Relaxation rate of a birth–death process with saturable gain

A count n = 0, 1, 2, … rises by one at rate b(n) = 0.5n + 0.5(n + 1)/(n + 4) (division + saturable gain) and falls by one at rate d(n) = n (decay). Bound the generator's gap Δ, with no cut-off on n.

Bounds are rounded outwards (lower ones down, upper ones up), and the constant B in Hardy's inequality is rounded up. Percentages come from the printed bounds.

For any observable f, the differences f(n+1) − f(n) decay under a tridiagonal matrix whose row n is −d(n), a(n) = b(n) + d(n+1), −b(n+1). Constants drop out, so its lowest level is Δ. A positive trial vector with successive ratios v(n) gives Chen's Barta-type bound Δ ≥ inf κ(n), κ = a(n) − d(n)/v(n−1) − b(n+1)v(n).
With v = 1, κ = (n² + 9n + 17)/[2(n + 4)(n + 5)], and runs 0.425, 0.45, 13/28, 53/112, 23/48, 29/60, …. Its least value is at n = 0, so Δ ≥ 17/40.

From π(n+1)/π(n) = b(n)/d(n+1), the equilibrium π runs 0.832, 0.104, 0.036, 0.015, 0.0068, 0.0031, …, with median 0. Hardy's inequality gives Δ ≥ 1/(4B), where B is the largest product of a tail's probability and the resistance Σ1/(πb) between it and the median. From the unrounded π, the largest is 0.168 × 9.62 for n ≥ 1. So Δ ≥ 1/(4 × 1.62) ≥ 0.154.

To force κ ≥ x, take p(n) = b(n+1)v(n) from the pivots p(n) = a(n) − x − b(n)d(n)/p(n−1):
n | b | d | a | p at x = 0.44, rounded down | at 0.46, up
0 | 0.125 | 0 | 1.125 | 0.685 | 0.665
1 | 0.7 | 1 | 2.7 | 1.23 | 1.19
2 | 1.25 | 2 | 4.25 | 1.77 | 1.69
3 | 25/14 | 3 | 81/14 | 2.31 | 2.16
4 | 2.3125 | 4 | 7.3125 | 2.86 | 2.58
5 | 17/6 | 5 | 53/6 | – | 2.89
6 | 3.35 | 6 | 10.35 | – | 2.94
7 | 85/22 | 7 | 261/22 | – | 2.21
8 | 4.375 | 8 | 13.375 | – | −2.92
As p(4) ≥ b(5), continue with v = 1. Then κ(5 + j) − 0.44 ≥ (3j² + 57j + 195)/[50(j + 9)(j + 10)] ≥ 0, so Δ ≥ 0.44. The pivot −2.92 shows that a finite block has a level at or below 0.46, so Δ ≤ 0.46.

The same two tests, with x optimized:
pivots kept | tail v | Δ ≥ | Δ ≤ | width over the best upper bound | seconds
3 | 1 | 0.4409 | 0.622 | 40% | 0.07
7 | 1 | 0.44790 | 0.472 | 5.4% | 0.05
10 | 1 | 0.44852 | 0.4535 | 1.1% | 0.06
13 | 1 | 0.448618 | 0.44958 | 0.21% | 0.06
16 | 1 | 0.448633 | 0.44881 | 0.039% | 0.06
20 | 1 | 0.448635 | 0.448652 | 0.0038% | 0.06
23 | 1 | 0.448635 | 0.448639 | <0.001% | 0.06

So 0.448635 ≤ Δ ≤ 0.448639, a width of under 0.001% of the upper bound. Hardy reaches 34% of that bound, and v = 1 reaches 95%. The test function n has ⟨b⟩/Var n ≈ 0.285/0.634, about 1.00 times that bound (uncertified).